Carrying a lower bound's operators from one molecule to another: one N–N π bond and one lone pair of triazene with the three bonds at N1 each 16° out of plane

Triazene (H₃N₃, SMILES NN=N, with its heavy atoms numbered from the left), with the three bonds at N1 each 16° out of plane. Bond lengths in Å: N2–N3 1.22. We keep 4 electrons in 3 atom-centred combinations of RHF/6-31G* orbitals, and freeze the other 20. They are 1 = sp(N1), 2 = p(N2), 3 = p(N3).

Let a_p and b_p remove an up and a down electron from orbital p, and E_pq = a_p†a_q + b_p†b_q. Then H = Σ h_pq E_pq + ½ Σ (pq|rs) (E_pq E_rs − δ_qr E_ps) is defined by these rounded integrals, with h_pq = h_qp and (pq|rs) = (qp|rs) = (rs|pq). Any others are set to zero. That can drop small repulsion integrals, apart from their mean field, which we add to h. With that and the rounding, this H is only a model of the active space. Energies are in millihartree.
h11 = −1728, h22 = −1567, h33 = −1370, h12 = −125, h13 = 4, h23 = −164
(11|11) = 728, (11|22) = 341, (11|33) = 224, (22|22) = 746, (22|33) = 383, (33|33) = 712
(12|12) = 4, (23|23) = 7
(11|12) = −2, (11|13) = 5, (11|23) = −5, (22|12) = −11, (22|13) = 3, (22|23) = −13, (33|12) = −6, (33|13) = 7, (33|23) = −9

E₀ is the lowest energy of this finite-basis H for 4 electrons with total spin 0. ⟨H⟩ is linear in the moments γ_pq = ⟨E_pq⟩ and Γ(pq|rs) = ⟨E_pq E_rs⟩ − δ_qr γ_ps, the spin-free one- and two-electron reduced density matrices (RDMs). As H is real, we can take the state to be real, with γ_pq = γ_qp and Γ(pq|rs) = Γ(rs|pq) = Γ(qp|sr). Minimizing ⟨H⟩ over all values of the moments that meet a chosen set of necessary conditions is a semidefinite program, and gives a lower bound (the variational 2-RDM method, or bootstrap).

Our operators are the excitations E_pq, the triplet excitations M_pq = √6 b_p†a_q, the singlet pairs S_pq = b_q a_p + b_p a_q, the triplet pairs T_pq = √6 a_q a_p, the hole pairs S† and T†, and c_p = √2 a_p and c†. The square roots only clear fractions. Averaging a state over all directions of its spin leaves γ and Γ unchanged, so we always do so, for trial states too. Then γ and Γ determine the averages of our operators' products. Normal ordering gives
⟨M_pq†M_rs⟩ = 3δ_pr γ_qs − Γ(qp|rs) − 2Γ(qs|rp)
⟨T_pq†T_rs⟩ = Γ(pr|qs) − Γ(ps|qr)
⟨c_p†c_q⟩ = γ_pq
For holes, replace γ_pq by 2δ_pq − γ_pq.

The N-representability conditions that we impose are:
- Sum rules, two for the number of electrons and one for the total spin: Σ γ_pp = 4, Σ_r Γ(pq|rr) = 3γ_pq and Σ_r Γ(pr|rq) = 0.
- Box bounds: 0 ≤ γ_pp ≤ 2, 0 ≤ Γ(pp|qq) ≤ 4, and any other γ is within ±1 and Γ within ±2.
- ⟨A†A⟩ ≥ 0 for each single operator A above.
- The square O†O has ⟨O†O⟩ ≥ 0 for every real combination O of the operators in a chosen basis, so that their moment matrix ⟨A†B⟩ is positive semidefinite. It has a block for each type of operator, and the constant 1 counts as type E. Complete blocks give the P (S, T), Q (S†, T†) and G (E, M) conditions. With only two holes, Q alone would already be exact.

This H is small enough to diagonalize, so we do that first. To make a trial state, we take the main kets of the exact lowest state, and optimize and round their amplitudes. This trial state, which we don't normalize, gives an upper bound. In its kets, pq creates the singlet pair a_p†b_q† + a_q†b_p†, and pp creates a_p†b_p†.
ψ = 50|11 23⟩ + 38|11 33⟩ + 28|11 22⟩ − 17|13 22⟩ + 15|12 33⟩ + 3|22 33⟩
Its energy is U ≈ −4445.222, and its correlation energy, counted from the determinant of its most occupied natural orbitals, is 34. The orbitals hold 1.87, 0.99 and 1.14 electrons. By the gap we mean U minus the lower bound, and by a gain or loss a rise or fall of the lower bound. We also solve with complete blocks beforehand, and use that bound and E₀ to judge our progress and decide when to stop.

We start with an empty basis. The bound is then −4917.

At each step we look for single operators or small groups that would rule out the current minimizer, and shortlist them, mainly by cheap estimates that use ψ. We try each candidate by solving again, and keep the one that raises the bound most per operator. Those that we show or work through are picked afterwards: the winner, and a sample that favours large gains and violations. Choices are made before rounding, and ties or very near ties are broken arbitrarily. Gains, losses and computed bounds follow from the rounded gaps, so a very small gain or loss shows as zero. Moments, matrix entries, weights and other diagnostics are each rounded from unrounded values, so they can disagree in the last digits, or show as zero when small. Numbers are computed in floating point unless they are called proved. Proved bounds are rounded outwards, and the windows between them come from the printed numbers, as do percentages. By the minimizer we mean the optimal moments, taken near their analytic centre if they aren't unique.

The dual solution is a certificate: it writes ⟨H⟩ as the bound plus nonnegative terms, such as weighted squares. A term's slack is its value in ψ, so the slacks add up to the gap and show where the bound, or ψ, falls short. In a tight certificate, an operator's square can therefore have a large weight only if the operator nearly annihilates ψ. A certificate's split into squares isn't unique, so squares that we quote in different places can come from different splits.

Step 1. The gap is 472. We try 22 candidates, and show 10.
Terms with most slack, taking at most one from each block: 262(1 − γ12) has 169; 358(1 − γ23) has 50.
(a) The minimizer has Γ(12|33) = 2 (0.50 in ψ; coefficient −12 in ⟨H⟩, counting every term with this moment), Γ(11|33) = 2, Γ(13|31) = −1, Γ(13|32) = −1, Γ(22|33) = 1 and Γ(23|32) = 1. For O = T23 − 0.6 T13,
⟨O†O⟩ = [Γ(22|33) − Γ(23|32)] + 0.36[Γ(11|33) − Γ(13|31)] − 1.2[Γ(12|33) − Γ(13|32)] = 0.00 + 1.08 − 3.60 = −2.52, against 0.19 in ψ.
Adding T13 and T23 would constrain Γ(12|33), whose box-bound term has slack 12. They gain 224.
(b) The minimizer has γ12 = 1 (0.35 in ψ; coefficient −250 in ⟨H⟩), γ11 = 2 and γ22 = 1. For O = c1† + 0.6 c2†,
⟨O†O⟩ = [2 − γ11] + 0.36[2 − γ22] − 1.2γ12 = 0.00 + 0.36 − 1.20 = −0.84, against 0.064 in ψ.
Adding c1† and c2† would constrain γ12, whose box-bound term has slack 169. They gain 224.
(c) The minimizer has Γ(23|23) = −2 (0.26 in ψ; coefficient 7 in ⟨H⟩) and γ33 = 1. For O = M23 − M32,
⟨O†O⟩ = [3γ33 − 2Γ(22|33) − Γ(23|32)] + [3γ22 − 2Γ(22|33) − Γ(23|32)] + 6Γ(23|23) = 0.00 + 0.00 − 12.00 = −12.00, against 3.5 in ψ.
Adding M23 and M32 would constrain Γ(23|23), whose box-bound term has slack 16. They gain 14. The new minimizer satisfies this square mainly by moving Γ(23|23) from −2 to 0.
Gains from other candidates: E12 and E33 → 90; E21 and E22 → 36; M11 and M12 → 26; M12 and M22 → 36; S11† and S12† → 26; S12† and S22† → 18; T12, T13 and T23 → 260.
We keep T13 and T23. To see why T23 and T13 go together, note that T23|13 22⟩ = −T13|11 23⟩. These kets have amplitudes −17 and 50 in ψ, so they cancel in T23 − 0.34 T13. Its square averages to 0.0063 in ψ, against 0.38 for T23 alone. The new certificate has T13 in the square of T23 − 0.38 T13, with weight 126.

In tables, O combines the new operators, and perhaps some already in the basis, so that its square has a negative average at the minimizer.

Steps 2 to 8, showing only what we keep:
step | gap | add | O | ⟨O†O⟩ | in ψ | gain
2 | 247.9 | T12 | T23 − 0.7 T12 | −2.5 | 0.35 | 35.7
3 | 212.2 | M11, M12, M22, M32 | M12 + 0.8 M32 − 0.7 M11 + 0.7 M22 | −33 | 0.1 | 63.5
4 | 148.7 | M23 | M23 − M32 | −12 | 3.5 | 95.2
5 | 53.5 | M21 | M12 − 0.9 M21 | −8.1 | 2.7 | 34.0
6 | 19.53 | M31 | M11 + 0.9 M31 | −5.9 | 3.9 | 12.58
7 | 6.95 | M13 | M13 + 0.6 M23 | −0.43 | 0.070 | 5.94
8 | 1.009 | S11†, S23† | S11† + 0.1 S23† | −0.0076 | 0.0019 | 0.981

With 13 operators added, the gap is 0.028. We stop here, and accept this gap against the 0.028 that complete blocks would leave. We try removing each operator in turn, and drop T12, T13 and T23, which add little. The gap is then 0.028.

The sum-of-squares certificate for the conditions that we chose, rounded to rational numbers and verified in exact arithmetic, proves E₀ ≥ −4445.250. These are some of its main squares:
weight | operator | slack
104 | M32 + 0.57 M22 − 0.31 M31 + 0.18 M11 + … | 0.010
86 | M23 − 0.66 M22 + 0.33 M21 + 0.16 M13 + … | 0.011
82 | M12 − 0.44 M13 − 0.33 M11 + 0.21 M22 + … | 0.004
16 | M13 − 0.32 M11 + 0.29 M22 − 0.12 M21 + … | 0.002
The operator M32 + 0.9 M22 puts an electron into the bonding combination of p(N3) and p(N2), φ3 + 0.9φ2 (where φ_p is orbital p), which already holds 1.93 electrons. So its square averages to only 0.22 in ψ, against 0.78 for M32 alone.
Note that M23|11 33⟩ = M22|11 23⟩. These kets have amplitudes 38 and 50 in ψ, so they cancel in M23 − 0.76 M22. Its square averages to 0.26 in ψ, against 1.2 for M23 alone.
The operator M12 − 0.9 M13 takes an electron from the antibonding combination of p(N2) and p(N3), φ2 − 0.9φ3, which holds only 0.20 electrons. So its square averages to only 0.021 in ψ, against 0.22 for M12 alone.

With the trial state, we have proved −4445.250 ≤ E₀ ≤ −4445.222, a window of 0.028, or 0.082% of ψ's correlation energy. Our earlier diagonalization gave E₀ ≈ −4445.2498, so the lower bound is off by 0.0002 and the upper by 0.0278.

The next molecule: Thiozone (S₃, SMILES S=S=S, with its heavy atoms numbered from the left), with its S2–S3 bond stretched from 1.93 to 2.20 Å. Bond lengths in Å: S1–S2 1.93. We keep 4 electrons in 3 atom-centred combinations of RHF/cc-pVDZ orbitals, and freeze the other 44. They are 1 = p(S3), 2 = p(S2), 3 = p(S1). We choose molecules whose active orbitals, when localized, have the same pattern of σ and π bonds, if any. We number each one's orbitals to match the last as well as we can, by their integrals and mean-field density, and carry each operator over by those numbers. H now has these integrals:
h11 = −1114, h22 = −1282, h33 = −1118, h12 = −49, h13 = 5, h23 = −85
(11|11) = 464, (11|22) = 223, (11|33) = 149, (22|22) = 487, (22|33) = 253, (33|33) = 476
(12|12) = 3, (23|23) = 5
(11|12) = 2, (11|13) = 3, (11|23) = −2, (22|12) = −4, (22|13) = −3, (22|23) = 2, (33|12) = −4, (33|13) = 3, (33|23) = 4

As before, we first diagonalize H, solve with complete blocks, and make a trial state:
ψ = 50|13 22⟩ − 47|11 23⟩ − 34|12 33⟩ − 29|11 33⟩ − 22|11 22⟩ − 9|22 33⟩
Its energy is U ≈ −3323.871, and its correlation energy, counted from the determinant of its most occupied natural orbitals, is 42. The orbitals hold 1.43, 1.36 and 1.21 electrons.

With the same 10 operators, the bound is −3333.01 and the gap is 9.14. This is what removing some of them would lose, for the last H and for this one:
operator | loss before | loss now
M11 | 8.12 | 8.22
M12 | 22.35 | 10.91
M13 | 4.33 | 16.99
M21 | 11.08 | 30.4
M22 | 85.8 | 17.17
M23 | 121.6 | 51.3
M31 | 6.73 | 20.33
M32 | 129.6 | 44.9
S11† | 0.981 | 3.97
S23† | 0.981 | 3.97

Step 1. The gap is 9.14. We try 6 candidates.
Slack in each block or other part of the certificate, leaving out any that rounds to zero: single operators 2.7, M 6.2, S† 0.2.
The off-diagonal moments that lower the minimizer's energy most, relative to ψ, are Γ(11|12) = 0.36 (0.51 in ψ; coefficient 4 in ⟨H⟩) and Γ(23|33) = 0.40 (0.47 in ψ; coefficient 8 in ⟨H⟩).
As a check, we then solve for each operator not yet in block S†, with these gains: S12† → 3.20; S13† → 2.15; S22† → 2.45; S33† → 7.73.
The best of these is also the best of our candidates. We keep S33†, which puts a singlet pair into p(S1). Note that S33†|11 22⟩ = −S23†|11 23⟩. These kets have amplitudes −22 and −47 in ψ, so they cancel in S33† + 0.47 S23†. Its square averages to less than 0.0001 in ψ, against 0.15 for S33† alone. The new certificate has S33† in the square of S33† + 0.45 S23† − 0.04 S11†, with weight 87, and its cross terms with S33† supply −156 of the coefficient −170 of γ23 in ⟨H⟩.

If a square averages to −v at the minimizer, forcing it up to zero should raise the bound by about kv²/2, where k is its stiffness. A new operator often gains more than that, since it allows other squares too. One extra solve gives the stiffness of every square: 1/k = gᵀ(∇²Φ)⁻¹g, where g is the gradient of that average with respect to the independent moments, and Φ = −μ Σ log det is the interior-point solver's barrier, summed over the blocks and scalar inequalities, at the central path's point with μ = gap/200. These estimates can be a poor guide, so we leave them out at steps where box bounds account for much of the gap, and out of a step's table, or its set of worked examples, if that has an estimate far above the gap.

Step 2. The gap is 1.412. We try 3 candidates.
Terms with most slack: the square of M11 − 0.88 M23 + 0.57 M22 + 0.44 M21 + … with weight 19 has 1.01.
Off the diagonal, the energy is lowered most by Γ(11|12) = 0.46 (0.51 in ψ; coefficient 4 in ⟨H⟩), Γ(23|33) = 0.446 (0.466 in ψ; coefficient 8 in ⟨H⟩), Γ(23|23) = 0.073 (0.097 in ψ; coefficient 5 in ⟨H⟩) and Γ(12|22) = 0.417 (0.404 in ψ; coefficient −8 in ⟨H⟩).
add | lowest eigenvector of the enlarged matrix | eigenvalue −v | eigenvector's square in ψ | k | kv²/2 | gain
S12† | 0.7 S11† + 0.6 S33† + 0.5 S12† + 0.08 S23† | −0.053 | 0.0001 | 970 | 1.4 | 1.403
S13† | 0.6 S11† + 0.6 S33† − 0.5 S13† − 0.09 S23† | −0.027 | 0.0023 | 1800 | 0.66 | 0.900
S22† | 0.8 S22† + 0.5 S23† + 0.2 S11† + 0.1 S33† | −0.094 | 0.0092 | 200 | 0.88 | 1.403
We keep S12†, which puts a singlet pair into p(S3) and p(S2). Note that S33†|11 22⟩ = −S12†|12 33⟩. These kets have amplitudes −22 and −34 in ψ, so they cancel in S33† + 0.65 S12†. Its square averages to less than 0.0001 in ψ, against 0.15 for S33† alone. The new certificate has S12† in the square of S11† + 0.49 S33† + 0.27 S12† + 0.22 S23†, with weight 63, and its cross terms with S12† supply −68 of the coefficient −98 of γ12 in ⟨H⟩.

With 2 operators added, the gap is 0.009. We stop here, and accept this gap against the 0.009 that complete blocks would leave. We try removing each operator in turn, but drop none.

The sum-of-squares certificate for the conditions that we chose, rounded to rational numbers and verified in exact arithmetic, proves E₀ ≥ −3323.880. These are some of its main squares:
weight | operator | slack
69 | S33† + 0.4 S23† + 0.11 S12† | 0.002
46 | M23 − 0.5 M22 − 0.49 M11 + 0.25 M21 + … | 0.003
17 | M21 + 0.93 M11 + 0.46 M13 + 0.27 M22 + … | 0.001
7.2 | M32 − 0.9 M31 + 0.69 M22 + 0.36 M11 + … | 0.001
The operator M21 + 1.1 M11 puts an electron into the bonding combination of p(S2) and p(S3), φ2 + 1.1φ1, which already holds 1.95 electrons. So its square averages to only 0.061 in ψ, against 1.4 for M21 alone.

With the trial state, we have proved −3323.880 ≤ E₀ ≤ −3323.871, a window of 0.009, or 0.021% of ψ's correlation energy. Our earlier diagonalization gave E₀ ≈ −3323.8798, so the lower bound is off by 0.0002 and the upper by 0.0088.

Here is a summary, with the gap that each H has if we give it the final basis, or complete blocks:
molecule | gap at first | added | dropped | kept | gap then | with the final basis | with complete blocks
1 | 472 | 13 | 3 | 10 | 0.028 | 0.028 | 0.028
2 | 9.14 | 2 | 0 | 12 | 0.009 | 0.009 | 0.009